Proving the ground-state spin of a square-planar d⁶ complex as the hopping varies

The cluster has seven orbitals and 10 electrons, with model parameters in eV:
- ion A: orbitals xz, yz, xy, z² and x²−y² at ε = −23.2, with x²−y² raised by 1; U = 6, J = 0.8
- ligand L: orbitals z² and x²−y² at ε = 0; no interaction
Each atom has Σ εᵢnᵢ + U Σ nᵢ↑nᵢ↓, plus Kanamori's (U − 5J/2)nᵢnⱼ − 2J Sᵢ·Sⱼ + J(c†ᵢ↑c†ᵢ↓cⱼ↓cⱼ↑ + h.c.) for each pair of its orbitals. The hopping −t Σσ (c†ᵢσ cⱼσ + h.c.) has t = 1.2 for A(z²)–L(z²); t = 2.04 for A(x²−y²)–L(x²−y²). Ligand orbitals are named after the d orbitals whose symmetry they share.

Let H(λ) be this Hamiltonian with every hopping multiplied by λ. E(S) is the finite model's lowest energy with 10 electrons and total spin S. Which spin is lowest at each point of 1.2 ≤ λ ≤ 2.4?

Lower bounds are rounded down, intervals where the spin is proved are rounded inwards, and those that contain a crossing outwards. Percentages come from the printed intervals.

Values on a grid prove nothing in between, but each E is a minimum of functions linear in λ, and so is concave. It therefore lies above the chord through any two lower bounds, between their points, and below the straight line ⟨H(λ)⟩ of any one trial state, whose slope is that state's hopping energy per unit λ. The lower bounds below come from verified Cholesky factorizations (the numbers of multiplets are 210 for S = 1 and 35 for S = 2; 0.1 s in all), and the lines from the lowest state at each point, rounded upwards.

λ | E(1) ≥ | line above E(1) | E(2) ≥ | line above E(2) | other spins ≥
1.2 | −79.2709 | −74.6185 − 3.8769λ | −80.0282 | −77.5711 − 2.0474λ | −78.1297
1.6 | −80.8866 | −74.1947 − 4.1823λ | −80.9107 | −77.1591 − 2.3446λ | −80.0296
1.613 | −80.9410 | −74.1817 − 4.1904λ | −80.9412 | −77.1466 − 2.3524λ | −80.0938
2.4 | −84.3962 | −73.4683 − 4.5532λ | −82.9390 | −76.492 − 2.6862λ | −84.1918

The lines above E(2) from λ = 1.2 and 1.6 meet at λ ≈ 1.386272, at a height of −80.4094. The nearest rival chord, under E(1), is at −80.0233 there and clears both ends too, so S = 2 on that whole interval. Between λ = 1.2 and 1.6, the chord under E(1) minus the line −77.5711 − 2.0474λ above E(2) goes from 0.75708 to −0.03966, which gives S = 2 from 1.2 up to 1.580. The points were chosen one at a time, each near the middle of a long stretch that was still open. Using every interval's chords and the lines from its two ends, they decide this much:

point added | proved | share of the range left open
1.2 and 2.4 | S = 2 on (1.2, 1.54); S = 1 on (1.72, 2.4) | 15%
1.6 | S = 2 on (1.2, 1.6116); S = 1 on (1.6148, 2.4) | 0.27%
1.613 | S = 2 on (1.2, 1.61301); S = 1 on (1.61324, 2.4) | 0.019%

The quintet and the triplet cross somewhere in 1.61301 ≤ λ ≤ 1.61324. At λ = 1.613 their lines' slopes are −2.3524 and −4.1904, so raising λ favours the triplet.